Zero-range trimers of two identical ¹⁷⁴Yb bosons and one ⁷Li atom

Two identical ¹⁷⁴Yb bosons and one ⁷Li atom are at rest in the continuum, with orbital angular momentum L = 0. Units are such that ħ²/2m = 7/174 and 1. The ¹⁷⁴Yb–⁷Li pairs alone have zero-range s-wave forces, which act only while the third particle's wave number q is below Λ = 1. The scattering length is a = −30, −200, −3000, ∞, 1000, 200 or 40. Enclose the trimers' energies E = −B.

Bounds and ranges are rounded outwards (lower ends down, upper ends up), with λ rounded up. Percentage excesses and successive ratios come from the printed bounds.

Counting levels. Below the dimer threshold, the number of levels under −B equals the number of eigenvalues above 1 of the Skorniakov–Ter-Martirosian kernel K(q, q′) on 0 < q < Λ (Birman–Schwinger). With k = ħ²/2m, a pair ij and its spectator l have kinetic energy κp² + νq², where κ = kᵢ + kⱼ and ν = kₗ + kᵢkⱼ/κ, and d(q) is the pair's inverse scattering amplitude. Passing a particle k from a pair κ to a pair κ′ contributes w/(π sin φ) times the Legendre function Q₀(z) = artanh(1/z), where sin φ = k/√(κκ′) and w counts the exchanges:
¹⁷⁴Yb–⁷Li has κ = 181/174 and ν ≈ 0.07890, so d(q) = √(0.07585q² + (174/181)B) − 1/a;
w = 1 and sin φ ≈ 0.9613 give K ≈ 0.3311 Q₀[((181/174)q² + (181/174)q′² + B)/(2qq′)]/√(d(q) d(q′)).
These decimals are rounded, and everything is calculated from the unrounded κ, ν and sin φ.

Scale invariance. At B = 1/a = 0 and without the cut-off, K multiplies q^(is − 1/2) by 2w sinh(φs)/[s sin 2φ cosh(πs/2)]. At s = 0 and φ ≈ 1.2918 this becomes 2wφ/sin 2φ, which is at most λ = 4.88. It falls to 1 at s₀ ∈ [2.09361, 2.09362], so when every a is infinite there is an Efimov tower, with energy ratios tending to exp(2π/s₀) ≈ 20.11. Since Q₀ is positive and falls as B grows, Schur's test rules out levels below −B if d(q) ≥ λq√(ν/κ) for all q < Λ. Take a = ∞. The worst q is Λ, so B ≤ κ(λΛ√(ν/κ) + 1/a)² − νΛ² ≤ 1.81.

Sharper tests. A trace of K² or K⁴ below 1 also excludes levels. For two-sided bounds, K is interpolated at n Gauss points on each of about 8 panels (more at shallower depths). Analyticity bounds the error in the Hilbert–Schmidt norm by a δ ∝ 3⁻ⁿ, and no eigenvalue moves by more. For the lowest level:
test | B ≥ | B ≤ | its excess over the best lower bound | time
Schur's test | – | 1.81 | 2934% | <0.01 s
tr K² < 1 | – | 0.061832 | 3.6% | 0.06 s
tr K⁴ < 1 | – | 0.059707 | 0.070% | 0.05 s
n = 7, δ ≈ 0.072 | 0.049 | 0.072 | 21% | 0.08 s
n = 10, δ ≈ 0.0027 | 0.0592 | 0.0601 | 0.73% | 0.08 s
n = 14, δ ≈ 3.3×10⁻⁵ | 0.059660 | 0.059671 | 0.0094% | 0.1 s
n = 19, δ ≈ 1.4×10⁻⁷ | 0.05966537 | 0.05966548 | 0.00018% | 0.1 s
At that level K's largest eigenvalues in size are about 1.000, 0.188, 0.051, 0.016 and 0.005; all but the 1 are slack in the traces. As the depth below threshold shrinks, the three highest eigenvalues rise (uncertified; the trace runs over all, unrounded):
depth | first | second | third | tr K²
6 | 0.0128 | 3.7×10⁻⁵ | 1.6×10⁻⁷ | 0.0001637
0.6 | 0.1869 | 0.00951 | 0.00073 | 0.03503
0.06 | 0.9972 | 0.1866 | 0.0508 | 1.032
0.006 | 2.196 | 0.7180 | 0.2990 | 5.455
0.0006 | 3.074 | 1.376 | 0.6854 | 12.05
6×10⁻⁶ | 3.961 | 2.501 | 1.533 | 26.21
6×10⁻⁸ | 4.339 | 3.247 | 2.280 | 40.46

The spectrum, with n = 19 (14 for the last column) and up to five levels. Depths are measured from the threshold.
a | threshold B | depths of the levels | any other is shallower than
−30 | 0 | [0.04702, 0.04703]; [0.0001140, 0.0001141] | 8×10⁻¹³
−200 | 0 | [0.05768, 0.05769]; [0.001798, 0.001799]; [2.578×10⁻⁵, 2.580×10⁻⁵] | 8×10⁻¹³
−3000 | 0 | [0.05953, 0.05954]; [0.002196, 0.002197]; [0.0001023, 0.0001024]; [3.936×10⁻⁶, 3.938×10⁻⁶]; [1.749×10⁻⁸, 1.751×10⁻⁸] | –
∞ | 0 | [0.059665, 0.059666]; [0.0022263, 0.0022264]; [0.00010925, 0.00010927]; [5.4298×10⁻⁶, 5.4303×10⁻⁶]; [2.7002×10⁻⁷, 2.7005×10⁻⁷] | –
1000 | 1.040×10⁻⁶ | [0.06006, 0.06007]; [0.002315, 0.002316]; [0.0001301, 0.0001302]; [1.005×10⁻⁵, 1.006×10⁻⁵]; [1.188×10⁻⁶, 1.189×10⁻⁶] | –
200 | 2.601×10⁻⁵ | [0.06164, 0.06165]; [0.002665, 0.002666]; [0.0002101, 0.0002102]; [2.535×10⁻⁵, 2.536×10⁻⁵]; [2.298×10⁻⁶, 2.299×10⁻⁶] | –
40 | 0.0006501 | [0.06936, 0.06937]; [0.004276, 0.004277]; [0.0005180, 0.0005181]; [4.069×10⁻⁵, 4.070×10⁻⁵] | 7×10⁻⁸
At a = ∞ successive ratios lie in [26.79, 26.81], [20.37, 20.38], [20.11, 20.13] and [20.10, 20.12], against the limit of about 20.11. At a = −30, −200 and −3000 the trimer is Borromean, as no pair binds.